Second-order bounds on the number of promoted electrons in trans-HPOH⁺

HPOH⁺ is a chain H–P–O–H′ with dihedral angle τ (0° is cis), with z pointing from P to O and H in the yz plane on the +y side. It has P–H = 1.44 Å, P–O = 1.58 Å, O–H′ = 0.98 Å, ∠HPO = 95°, ∠H′OP = 119° and τ = 180°. Ĥ is the Coulomb Hamiltonian of 8 electrons (16 more are frozen) in 8 orbitals: 8a′² 9a′² 2a″² 10a′² of Hartree–Fock (RHF) in cc-pVDZ, and the span of their 4 most occupied MP2 natural virtuals. Its rounded integrals define a finite-basis problem, not the continuum one. Energies are in Eh, with totals counted from E(RHF) = −416.453 Eh. The Fock levels are 8a′ −0.938 (56% on O), 9a′ −0.892 (50% on O), 2a″ −0.833 (86% on O), 10a′ −0.696 (65% on P), 3a″ 0.009 (81% on P), 11a′ 0.052 (62% on P), 12a′ 0.328 (57% on P) and 13a′ 0.712. Percentages are uncertified weights of orbitals on atoms and, below, of vectors in excitations i → a of the RHF determinant (only the largest are listed).

ψ is the lowest of 924 ¹A′ states (in Cs), and A is the number of promoted electrons, the total occupation of the orbitals that RHF leaves empty. Operators are projected on these states. Enclose ⟨A⟩ in ψ with a width quadratic in the error of the trial states φ: configuration interaction with at most a given number of unpaired electrons, the seniority. A sharp floor under the second level may be used. Bounds are rounded outwards. Widths are taken from the printed bounds; other table entries, intermediate steps and diagnostics use unrounded values.

As exceptions, shares of the width and ratios quoted in the text come from the printed numbers. The bound s on the sine of φ's angle to ψ is rounded up.

The one-electron matrix of A has the rounded eigenvalues 0 (×4), 1 (×4). Filling the unrounded ones from either end with 4 pairs gives A₋ = 0 ≤ A ≤ A₊ = 8. The second ¹A′ level (74% 10a′ → 11a′), rounded down, is β = 0.369. A verified Cholesky factorization of Ĥ − β plus a rank-one term proves that only ψ lies below it (this step needs the whole matrix, and is not timed below). Let E and a be the means in φ, r = (Ĥ − E)φ, σ = ‖r‖ and f = (A − a)φ. By Temple and Eckart, the sine of φ's angle to ψ is at most s = σ/√(σ² + (β − E)²).

For x ⊥ φ, subtracting [Ĥ, |x⟩⟨φ| − |φ⟩⟨x|] from A leaves ⟨A⟩ unchanged since ψ is an eigenstate (the hypervirial theorem). In φ, the mean becomes a′ = a − 2⟨r, x⟩ and the spread ρ = ‖f − Kx‖, where K is Ĥ − E projected off φ. Splitting ψ along and across φ then puts ⟨A⟩ between a′ ∓ 2sρ + s²(A∓ − a′ ∓ 2σ‖x‖), and solving Kx ≈ f removes the term linear in s.

Seniority 4 has E = −0.0833 and σ = 0.03710, so s = 0.03710/√(0.03710² + 0.4523²) ≈ 0.0818. It has a = 0.1005, ‖f‖ = 0.4434 and ⟨r, f⟩ = 0. On f, K has mean 1.6874 and root mean square 1.8231, so the best multiple is x = (1.6874/1.8231²) f = 0.508 f, with ρ = 0.4434×√(1 − (1.6874/1.8231)²) ≈ 0.168. With x minimizing ρ among m vectors f, Kf, …:
m | ms | ρ | ‖x‖ | a′ | 2sρ | lower | upper
0 | – | 0.443 | 0 | 0.1005 | 0.0725 | 0.02 | 0.23
1 | 2 | 0.168 | 0.225 | 0.1005 | 0.0274 | 0.07 | 0.19
2 | 5 | 0.0816 | 0.301 | 0.1018 | 0.0133 | 0.087 | 0.169
4 | 8 | 0.0289 | 0.343 | 0.1011 | 0.00472 | 0.095 | 0.159
8 | 11 | 0.00286 | 0.358 | 0.1013 | 0.000468 | 0.099 | 0.155
16 | 16 | 3.59×10⁻⁵ | 0.359 | 0.1013 | 5.88×10⁻⁶ | 0.100 | 0.155

At m = 8 the bounds are 0.1013 − 0.000468 − 0.00668×(0.101 + 0.027) and 0.1013 + 0.000468 + 0.00668×(7.899 + 0.027). The two terms in ρ are then 1.7% of the width, against 69% at m = 0. The last x is 23% 10a′² → 11a′², 19% 2a″² → 3a″² and 9.9% 2a″ → 3a″, and its largest contributions to a′ − a are 0.00019 (8a′ 9a′ 2a″ 10a′ → 3a″ 11a′ 12a′ 13a′), 6.6×10⁻⁵ (8a′ 9a′ 2a″ 10a′ → 3a″ 12a′ 13a′²) and 5.8×10⁻⁵ (8a′ 9a′ 2a″ → 3a″ 11a′ 12a′).

Diagonalization gives 0.102, from which these errors are counted. Each row uses the first m within 15% of its best width (before clipping to A's range), and the last column divides its width by 0.102, the distance from RHF's 0 to the uncertified true 0.102 (A₋ or A₊ marks a bound no better than that):
φ | dimension | σ | s | error of a | of the last a′ | width at m = 0 | m used | lower | upper | relative width
RHF | 1 | 0.401 | 0.737 | −0.10 | −0.10 | 4.4 | 0 | A₋ | 4.4 | 43
seniority 0 | 70 | 0.315 | 0.616 | −0.050 | −0.056 | 3.5 | 1 | A₋ | 3.3 | 32
seniority 2 | 390 | 0.265 | 0.538 | −0.031 | −0.044 | 2.8 | 1 | A₋ | 2.6 | 25
seniority 4 | 750 | 0.0371 | 0.0818 | −0.0013 | −0.00051 | 0.21 | 8 | 0.099 | 0.155 | 0.55
seniority 6 | 910 | 0.0170 | 0.0376 | −0.00029 | −0.00011 | 0.080 | 8 | 0.101 | 0.113 | 0.12

For RHF the commutator gains less than 15%. From seniority 0 to seniority 6, s falls 16-fold, the plain width 44-fold and the corrected one 280-fold. Every other configuration has A ≥ 1, so the RHF determinant has a weight of at least 0.887 in ψ. The largest changes of occupation from RHF are 9a′ −0.020, 2a″ −0.038, 10a′ −0.029, 3a″ +0.040 and 11a′ +0.029 (uncertified).

Changing P–O from 1.58 Å, with new orbitals, seniority 6 gives:
P–O | RHF | range | s | m | ρ | a′ | lower | upper
1.40 Å | 0 | [0, 8] | 0.029 | 8 | 0.0019 | 0.0879 | 0.0876 | 0.0943
1.80 Å | 0 | [0, 8] | 0.068 | 8 | 0.0039 | 0.126 | 0.124 | 0.163
2.10 Å | 0 | [0, 8] | 0.081 | 8 | 0.0090 | 0.167 | 0.164 | 0.220
2.50 Å | 0 | [0, 8] | 0.046 | 16 | 0.0012 | 0.340 | 0.339 | 0.357

So ⟨A⟩ rises at each step from 1.40 Å to 2.50 Å.